A trapped particle with a non-parabolic dispersion

(a) A particle on the line has the energy K + 9x², with ħ = 1 and K = 18p⁴ + 9p³/2 + 18p, where p is its momentum. Enclose its lowest level, written 9E₀.
(b) As in (a), with K = 18p⁴ + 9p³/2 + 36p.

Bounds are rounded outwards (lower ones down, upper ones up). Gaps and percentages come from the rounded numbers as printed.

(a) In momentum space the trap acts as the kinetic energy and K as the potential. Renaming p as x and dividing by 9 gives H = −d²/dx² + V. Here V = 2x⁴ + x³/2 + 2x.

For real W(x), integrating ‖ψ′ + Wψ‖² by parts gives H = A†A + U, with A = d/dx + W and U = V + W′ − W². As A†A ≥ 0, E₀ ≥ inf U, and a number lies under U if the difference can be written with no negative term.

With W = ax², U = (2 − a²)x⁴ + x³/2 + (2a + 2)x, and inf U is largest near a = −1.01. For W = −x²,
  W′ = −2x and W² = x⁴
  U = x⁴ + x³/2
  U + 1/16 = x⁴ + x³/2 + 1/16 = (x + 3/8)²[(x − 1/8)² + 1/32] + 229/4096 ≥ 0
so E₀ ≥ −1/16 > −0.063.

With W = kx² + bx + a, U = (2 − k²)x⁴ + (1/2 − 2bk)x³ − (2ak + b²)x² + (−2ab + 2k + 2)x + b − a², and inf U is largest near a = 0.583, b = 1.04 and k = −0.644. For W = −3x²/5 + x + 3/5,
  W′ = 1 − 6x/5 and W² = 9x⁴/25 − 6x³/5 + 7x²/25 + 6x/5 + 9/25
  U = 41x⁴/25 + 17x³/10 − 7x²/25 − 2x/5 + 16/25
  U − 8/15 = 41x⁴/25 + 17x³/10 − 7x²/25 − 2x/5 + 8/75 = (41/25)(x² + 85x/164 − 1/4)² + (3/80)(x + 1/3)² + 127x²/2050 ≥ 0
so E₀ ≥ 8/15 > 0.533.

Upper bound. The mean energy of any trial state is at least E₀. Take ψ = φ = e^(−(x + 1/3)²), so that ψ′/φ = −2x − 2/3. Averaging over the normalized φ², x is Gaussian with mean −1/3 and variance 1/4, so ⟨x⟩ = −1/3, ⟨x²⟩ = 13/36, ⟨x³⟩ = −31/108 and ⟨x⁴⟩ = 475/1296. Then
  kinetic = ⟨4x² + 8x/3 + 4/9⟩ = 13/9 − 8/9 + 4/9 = 1
  potential = ⟨2x⁴ + x³/2 + 2x⟩ = 475/648 − 31/216 − 2/3 = −25/324
and E₀ ≤ 1 − 25/324 = 299/324 < 0.923.

So 0.533 ≤ E₀ ≤ 0.923, a gap of 20% of the zero-point energy (1.96). Numerically (uncertified) E₀ ≈ 0.8703. On the same scale the lower bounds −0.063 and 0.533 miss it by 48% and 17%, and the upper by 2.7%.

(b) Here V = 2x⁴ + x³/2 + 4x.

With W = ax², U = (2 − a²)x⁴ + x³/2 + (2a + 4)x, and inf U is largest near a = −1.06. For W = −x²,
  W′ = −2x and W² = x⁴
  U = x⁴ + x³/2 + 2x
  U + 8/5 = x⁴ + x³/2 + 2x + 8/5 = (x + 1)²[(x − 3/4)² + 13/16] + (5/8)(x + 3/5)² ≥ 0
so E₀ ≥ −8/5 = −1.6.

With W = bx² + a, U = (2 − b²)x⁴ + x³/2 − 2abx² + (2b + 4)x − a², and inf U is largest near a = 0.514 and b = −1.40. For W = 1/2 − 11x²/8,
  W′ = −11x/4 and W² = 121x⁴/64 − 11x²/8 + 1/4
  U = 7x⁴/64 + x³/2 + 11x²/8 + 5x/4 − 1/4
  U + 3/5 = 7x⁴/64 + x³/2 + 11x²/8 + 5x/4 + 7/20 = (7/64)(x² + 16x/7 + 1)² + (45/77)(x + 77/120)² + x²/2464 ≥ 0
so E₀ ≥ −3/5 = −0.6.

With W = kx² + bx + a, U = (2 − k²)x⁴ + (1/2 − 2bk)x³ − (2ak + b²)x² + (−2ab + 2k + 4)x + b − a², and inf U is largest near a = 1.06, b = 0.858 and k = −1.01. For W = −x² + 7x/8 + 17/16,
  W′ = 7/8 − 2x and W² = x⁴ − 7x³/4 − 87x²/64 + 119x/64 + 289/256
  U = x⁴ + 9x³/4 + 87x²/64 + 9x/64 − 65/256
  U + 5/16 = x⁴ + 9x³/4 + 87x²/64 + 9x/64 + 15/256 = x²(x + 9/8)² + (3/32)(x + 3/4)² + 3/512 ≥ 0
so E₀ ≥ −5/16 > −0.313.

Upper bound. Take ψ = φ = e^(−5(x + 3/5)²/4), so that ψ′/φ = −5x/2 − 3/2. Averaging over the normalized φ², x is Gaussian with mean −3/5 and variance 1/5, so ⟨x⟩ = −3/5, ⟨x²⟩ = 14/25, ⟨x³⟩ = −72/125 and ⟨x⁴⟩ = 426/625. Then
  kinetic = ⟨25x²/4 + 15x/2 + 9/4⟩ = 7/2 − 9/2 + 9/4 = 5/4
  potential = ⟨2x⁴ + x³/2 + 4x⟩ = 852/625 − 36/125 − 12/5 = −828/625
and E₀ ≤ 5/4 − 828/625 = −187/2500 < −0.074.

So −0.313 ≤ E₀ ≤ −0.074, a gap of 9.5% of the zero-point energy (2.52). Numerically (uncertified) E₀ ≈ −0.1405. On the same scale the lower bounds −1.600, −0.600 and −0.313 miss it by 58%, 18% and 6.8%, and the upper by 2.6%.